The scattering length of the soft-core van der Waals potential in the s wave, bounded by its Born series

In the continuum in three dimensions, H = −∇² + g v(r) (ħ = 1, mass ½), with v(r) = 1/(1 + r⁶). At zero energy and ℓ = 0 the radial function R approaches 1 − a/r. How tightly do N Born terms confine a at g = −1.3 and g = 25, and what changes with ℓ = 1?

Bounds are rounded outwards (lower ones down, upper ones up), as is the limit on the eigenvalues x, but coefficients in formulas go to the nearest. Percentages, except shares of μ, come from the printed numbers.

In the Born series a = m₀g − m₁g² + m₂g³ − …, each order inserts v and the zero-energy Green function 1/max(r, s) once more. Piecewise Taylor polynomials enclose these nested integrals in 2.3 s:

m₀ = ∫ r² v dr = π/6 ≈ 0.5235988
m₁ ≈ 0.2252437, m₂ ≈ 0.1029916, m₃ ≈ 0.04733688, m₄ ≈ 0.02177003, m₅ ≈ 0.01001271, m₆ ≈ 0.004605197

These are moments of a positive measure μ on the eigenvalues x of the Birman–Schwinger kernel K = √v (−∇²)⁻¹ √v, and a = ∫ g dμ/(1 + gx). Here Tr K ≈ 0.60460, which exceeds each x, so 0 < x < 1/1.65. For g > −1.65, Jensen's inequality for dμ shows that 0.523599g/(1 + 0.430184g) is below a for repulsion and above it for attraction. For x dμ it gives a ≤ 0.523599g − 0.225244g²/(1 + 0.457245g). For (1 − 1.65x)dμ, whose mean is (m₁ − 1.65m₂)/(m₀ − 1.65m₁) ≈ 0.363993, it gives a ≥ 0.380426g/(1 + 0.363993g) + 0.143172g/(1 + 20g/33). With m₀m₂ − m₁² ≈ 0.0031916, m₀m₃ − m₁m₂ ≈ 0.0015873 and m₁m₃ − m₂² ≈ 0.000055061, the two-point Gauss rule sharpens the first formula to (0.523599g + 0.0351679g²)/(1 + 0.497350g + 0.0172522g²). Decimals are shown rounded, while these formulas, the Born sums and the bounds use unrounded ones. The tables use such rules for N moments, fixing nodes at the ends of the range as needed (Radau, Lobatto), and gaps are relative to a as found by direct integration.

At g = −1.3 the sector has no bound state, since 1.3 < 1.65:
N | Born sum | lower | upper | gap
1 | −0.6807 | −3.21 | −0.68 | 156%
2 | −1.061 | −2.48 | −1.544 | 58%
3 | −1.288 | −1.82 | −1.6192 | 12%
4 | −1.423 | −1.639 | −1.62373 | 0.94%
5 | −1.504 | −1.62421 | −1.6238373 | 0.023%
6 | −1.552 | −1.6238478 | −1.623839647 | 0.00050%
Direct integration (uncertified) gives −1.623839674, so the four-term sum misses by 12% and the Gauss rule by 0.0068%.

At g = 25 the series diverges, its radius being below m₀/m₁ ≈ 2.325:
N | Born sum | lower | upper | gap
1 | 13.09 | 0.81 | 13.1 | 825%
2 | −127.7 | 1.11 | 4.38 | 219%
3 | 1482 | 1.16 | 1.77 | 41%
4 | −17010 | 1.448 | 1.73 | 19%
5 | 195600 | 1.452 | 1.502 | 3.4%
6 | −2249000 | 1.4882 | 1.501 | 0.86%
7 | 2.586×10⁷ | 1.4883 | 1.49016 | 0.12%
Direct integration (uncertified) gives 1.48988, so the upper bound has 85% of the slack at N = 4.

With ℓ = 1, R approaches r − a/r²:
m₀ = ∫ r⁴ v dr/3 ≈ 0.3490659
m₁ ≈ 0.01658082, m₂ ≈ 0.001581758, m₃ ≈ 0.0001625236
Now Tr K ≈ 0.20153 and Tr K² ≈ 0.012509, so 0 < x < 1/8.9. For g > −8.9, 0.226544g/(1 + 0.0124229g) + 0.122522g/(1 + 10g/89) ≤ a ≤ 0.349066g − 0.0165808g²/(1 + 0.0953969g). At g = −1.3 that is −0.485865 ≤ a ≤ −0.485774, around the integrated −0.4858195, a gap of 0.019% instead of 12%. The Gauss rule (0.349066g + 0.0218303g²)/(1 + 0.110040g + 0.000695545g²) gives a ≤ −0.4858184. Numerically, the largest x is 1/9.514 instead of 1/2.174, and its share of μ 40% instead of 93%.